Quantum bond vibrations in a C₁₅H₉⁻ skeleton with two five-membered rings and two six-membered rings

In a Su–Schrieffer–Heeger model without Coulomb terms, 16 π electrons in all, each of spin ½, move on 15 carbon atoms, bonded along 1–2–3–4–5–6–7–8–9–10–11–12–3, 1–5, 4–9, 10–15–14–13–11. The one-electron matrix h has −t on each of the 18 bonds, and each t is the coordinate of its own untruncated oscillator, with the potential (t − 1)²/κ and the quantum ω. In units of an unstrained bond's hopping, κ = 0.5 and ω = 0.1. Enclose the ground energy E, counted from the free oscillators' zero-point energy.

Bounds are rounded outwards (lower ones down, upper ones up), and both terms of a bond's energy are rounded so as to lower it. The tables' gaps come from the printed numbers.

At t = 1, det(x + h) = (x² + x − 1)(x¹³ − x¹² − 16x¹¹ + 15x¹⁰ + 95x⁹ − 84x⁸ − 262x⁷ + 220x⁶ + 340x⁵ − 272x⁴ − 181x³ + 137x² + 23x − 16). The occupied Hückel levels are −2.546, −2.081, −1.707, −1.326, −1.084, −0.725, −0.618, −0.382, which before rounding give −20.937. A Lewis structure that doubles 2–3, 4–9, 5–6, 7–8, 10–15, 11–12, 13–14, at t = 1.5, gives E ≤ −7·2.5 = −17.5.

At any geometry the electrons' energy is at least −tr|X| + μ, with X = h − μ, and tr|X| ≤ tr(A + XA⁻¹X)/2 for every matrix A > 0. That is quadratic in the t's, so H lies above a set of softened harmonic oscillators. For μ = 0 and a diagonal A, each atom adds −A/2. A bond gains −ct², with c the mean of 1/A on its two atoms, and its ground energy is −c/(1 − κc) + (ω/2)(√(1 − κc) − 1).
A = 2.1, as in McClelland's bound, gives E ≥ −15·1.05 − 18(0.625 + 0.0064) = −27.1152. Better, take A = 1.9 on the nine atoms with two bonds and 2.3 on the six atoms with three bonds:
five bonds of type 2–2: c = 10/19, 1 − κc = 14/19, energy −0.7143 − 0.0071
eight bonds of type 2–3: c = 210/437, 1 − κc = 332/437, energy −0.6326 − 0.0065
five bonds of type 3–3: c = 10/23, 1 − κc = 18/23, energy −0.5556 − 0.0058
So E ≥ −(9·1.9 + 6·2.3)/2 − 5·0.7214 − 8·0.6391 − 5·0.5614 = −26.9768.

From above, relaxing the bonds to t = 1 + κp, with p the bond order, moves the levels to −3.25, −2.68, −2.23, −1.72, −1.42, −0.97, −0.81, −0.52, at an elastic cost of 3.133. From the unrounded levels, that determinant gives E ≤ −24.059, and mixing in states with one phonon and one electron–hole pair gives E ≤ −24.105 (40 ms). The unrounded levels' HOMO–LUMO gap goes from 0.793 to 1.116. The tables give upper minus lower bound relative to the upper bound's gain over Hückel, here 3.168. The choice A = |X|, with μ at the Fermi level, makes the inequality exact at one geometry. At the relaxed one its diagonal is 1.68, 1.69, 2.02, 1.97, 2.03, 1.69, 1.78, 1.69, 2.02, 1.97, 2.03, 1.62, 1.64, 1.75, 1.65. The first two rows are worked above, and each later bound is a separate certificate with a full matrix A.
A | E ≥ | gap
a number | −27.1152 | 95%
by number of bonds | −26.9768 | 91%
|X| with every t ≈ 1.29 | −24.294 | 6.0%
|X| at the relaxed geometry | −24.245 | 4.4%
optimized (50 ms) | −24.241 | 4.3%

At the relaxed geometry the comparison potential touches the true one and is convex, so for classical nuclei that geometry is the global minimum (to 10⁻⁶ in energy). The optimized A leaves frequencies of 0.71 to 0.88 times ω. Against the determinant it loses 0.182, 1.3% of that in the potential's minimum and 98.7% in zero-point energy, while the phonon admixture gains 0.046. Uncertified:
bonds | Hückel p | relaxed t | mean t in the lower bound
1–2 | 0.78 | 1.41 | 1.40
1–5 | 0.48 | 1.22 | 1.22
2–3 | 0.48 | 1.22 | 1.23
3–4, 10–11 | 0.48 | 1.24 | 1.24
3–12 | 0.64 | 1.33 | 1.33
4–5 | 0.53 | 1.27 | 1.26
4–9 | 0.55 | 1.28 | 1.28
5–6 | 0.60 | 1.31 | 1.31
6–7 | 0.67 | 1.33 | 1.33
7–8 | 0.67 | 1.34 | 1.33
8–9 | 0.60 | 1.30 | 1.30
9–10 | 0.45 | 1.21 | 1.22
10–15 | 0.63 | 1.32 | 1.31
11–12 | 0.58 | 1.29 | 1.28
11–13 | 0.54 | 1.27 | 1.27
13–14 | 0.69 | 1.35 | 1.35
14–15 | 0.62 | 1.31 | 1.31

one change | range of relaxed t | E ≥, relaxed A | E ≥, optimized A | E ≤ | gap
ω = 0.03 | as above | −24.116 | −24.115 | −24.073 | 1.3%
ω = 0.3 | as above | −24.615 | −24.591 | −24.185 | 13%
ω = 0.5 | as above | −24.985 | −24.927 | −24.252 | 20%
ω = 1 | as above | −25.909 | −25.721 | −24.386 | 39%
κ = 0.1 | 1.04 to 1.08 | −21.603 | −21.602 | −21.571 | 4.9%
κ = 0.2 | 1.09 to 1.16 | −22.266 | −22.265 | −22.205 | 4.7%
κ = 0.3 | 1.13 to 1.24 | −22.927 | −22.925 | −22.838 | 4.6%
κ = 1.2 | 1.45 to 2.03 | −28.841 | −28.828 | −28.548 | 3.7%
κ = 1.5 | 1.52 to 2.32 | unstable | −30.795 | −30.461 | 3.5%